A particle in a polyomino of 13 squares

· A B · ·
C D E · ·
F G H I J
K L M · ·

A to M are unit squares. Bound the lowest eigenvalue λ of the continuum −∇² in the lettered region, with ψ = 0 on its walls. Where is the coarse lower bound's slack?

Bounds are rounded outwards (lower ones down, upper ones up). Gaps come from the printed bounds.

Enlarging the region lowers λ, so the enclosing 5×4 box gives λ ≥ π²(1/25 + 1/16) ≥ 1.011. Rounding it into a disc of the same area 13 also lowers it (Faber–Krahn), so λ ≥ 2.4048²π/13 ≥ 1.397. Along a wall-to-wall chord of length ℓ, the kinetic energy is at least π²/ℓ² per unit probability. Summed over the axis-parallel chords through a point, 1/ℓ² is 1/25 + 1/16 = 41/400 in G and H; 1/25 + 1/9 = 34/225 in F; 1/16 + 1/9 = 25/144 in D, E, L and M; 1/9 + 1/9 = 2/9 in C and K; 1/16 + 1/4 = 5/16 in A and B; 1/25 + 1 = 26/25 in I and J. So λ ≥ 41π²/400 ≥ 1.011.

The inscribed 3×3 rectangle CDEFGHKLM gives λ ≤ 2π²/9 ≤ 2.194. A better trial state mixes the normalized ground states of three rectangles, each extended by zero: u₁ on CDEFGHKLM (3×3, level 2.194), u₂ on ABDEGHLM (2×4, level 3.085) and u₃ on FGHIJ (5×1, level 10.27). Where they overlap, (∫uᵢuⱼ, ∫∇uᵢ·∇uⱼ) is (0.722, 1.24) for u₁u₂; (0.524, 0.783) for u₁u₃; (0.427, 0.433) for u₂u₃. These are rounded to the safe side, and ψ = 10u₁ + 3u₂ + u₃ has ∫ψ² ≥ 166.362 and ∫|∇ψ|² ≤ 350.093, so λ ≤ 2.105.

Hersch's method gives each shared edge its own number p, and adds p∫ψ² over that edge to the energy on one side and −p∫ψ² on the other, which changes nothing in total. Each square then separates into intervals with these Robin coefficients at their ends (∞ at walls), and λ is at least the lowest square's level. The table gives each interval's two coefficients and its ground state, with rounded constants and coordinates measured within the square, and adds up the exact levels, each rounded down.

square | x ends: ground state | y ends: ground state | level ≥
A | (∞, 0.45): sin(1.81x) | (−1.45, ∞): sinh(1.22(1−y)) | 3.290 − 1.478 = 1.812
B | (−0.45, ∞): sin(1.22(1−x)) | (−0.89, ∞): sin(0.568(1−y)) | 1.479 + 0.322 = 1.801
C | (∞, −1.03): sinh(0.301x) | (−0.26, ∞): sin(1.39(1−y)) | −0.091 + 1.918 = 1.827
D | (1.03, 0.37): cos(1.09x − 0.76) | (−0.23, 1.45): sin(0.789(1−y) + 0.50) | 1.181 + 0.622 = 1.803
E | (−0.37, ∞): sin(1.29(1−x)) | (−0.39, 0.89): sin(0.362(1−y) + 0.39) | 1.668 + 0.130 = 1.798
F | (∞, −0.66): sin(0.976x) | (0.71, 0.26): cos(0.927y − 0.65) | 0.953 + 0.859 = 1.812
G | (0.66, 0.42): cos(0.990x − 0.59) | (0.7, 0.23): cos(0.906y − 0.66) | 0.979 + 0.821 = 1.800
H | (−0.42, 2.84): sin(0.816(1−x) + 0.28) | (0.93, 0.39): cos(1.07y − 0.72) | 0.665 + 1.138 = 1.803
I | (−2.84, 2.86): sinh(2.84(1−x) + 2.8) | (∞, ∞): sin(πy) | −8.066 + 9.869 = 1.803
J | (−2.86, ∞): sinh(2.84(1−x)) | (∞, ∞): sin(πy) | −8.069 + 9.869 = 1.800
K | (∞, −0.65): sin(0.990x) | (∞, −0.71): sin(0.906y) | 0.979 + 0.821 = 1.800
L | (0.65, 0.4): cos(0.976x − 0.59) | (∞, −0.7): sin(0.921y) | 0.953 + 0.847 = 1.800
M | (−0.4, ∞): sin(1.26(1−x)) | (∞, −0.93): sin(0.455y) | 1.598 + 0.207 = 1.805

Hence λ ≥ 1.798, set by E. Subdividing tightens this. Each row below uses the optimal p on its grid for the lower bound, and Rayleigh–Ritz with piecewise biquadratic functions for the upper one. Graded parts grow as 1:3:5:… from both ends.

parts per side | numbers p | functions | lower | upper | gap/upper | time
1 | 17 | 35 | 1.804 | 1.893 | 4.7% | 7 ms
2 equal | 86 | 173 | 1.829 | 1.882 | 2.8% | 10 ms
4 equal | 380 | 761 | 1.852 | 1.878 | 1.4% | 30 ms
8 equal | 1592 | 3185 | 1.864 | 1.876 | 0.64% | 0.1 s
8 graded | 1592 | 3185 | 1.8690 | 1.8747 | 0.30% | 0.1 s
16 graded | 6512 | 13025 | 1.8728 | 1.8745 | 0.091% | 0.7 s

The certificate's 1.798 closes 84% of the gap between Faber–Krahn's 1.397 and the upper bound 1.8745.

With undivided squares, the best p makes all 13 levels equal, and their Lagrange multipliers act as probabilities. On the best trial state the 13 inequalities have a total slack of 1.8745 − 1.804 ≈ 0.071. The shares, uncertified, are:

square | multiplier | trial probability | slack
G | 28.9% | 30.5% | 0.6%
D | 19.5% | 18.6% | 40.7%
H | 13.9% | 13.4% | 36.1%
F | 8.3% | 8.6% | 0.6%
E | 8.7% | 8.4% | 3.3%
L | 7.6% | 8.1% | 0.2%
C | 3.9% | 3.7% | 5.9%
M | 3.0% | 3.1% | 2.6%
K | 2.2% | 2.4% | <0.1%
A | 2.1% | 1.7% | 6.0%
B | 1.5% | 1.2% | 0.5%
I | 0.4% | 0.3% | 3.5%
J | <0.1% | <0.1% | <0.1%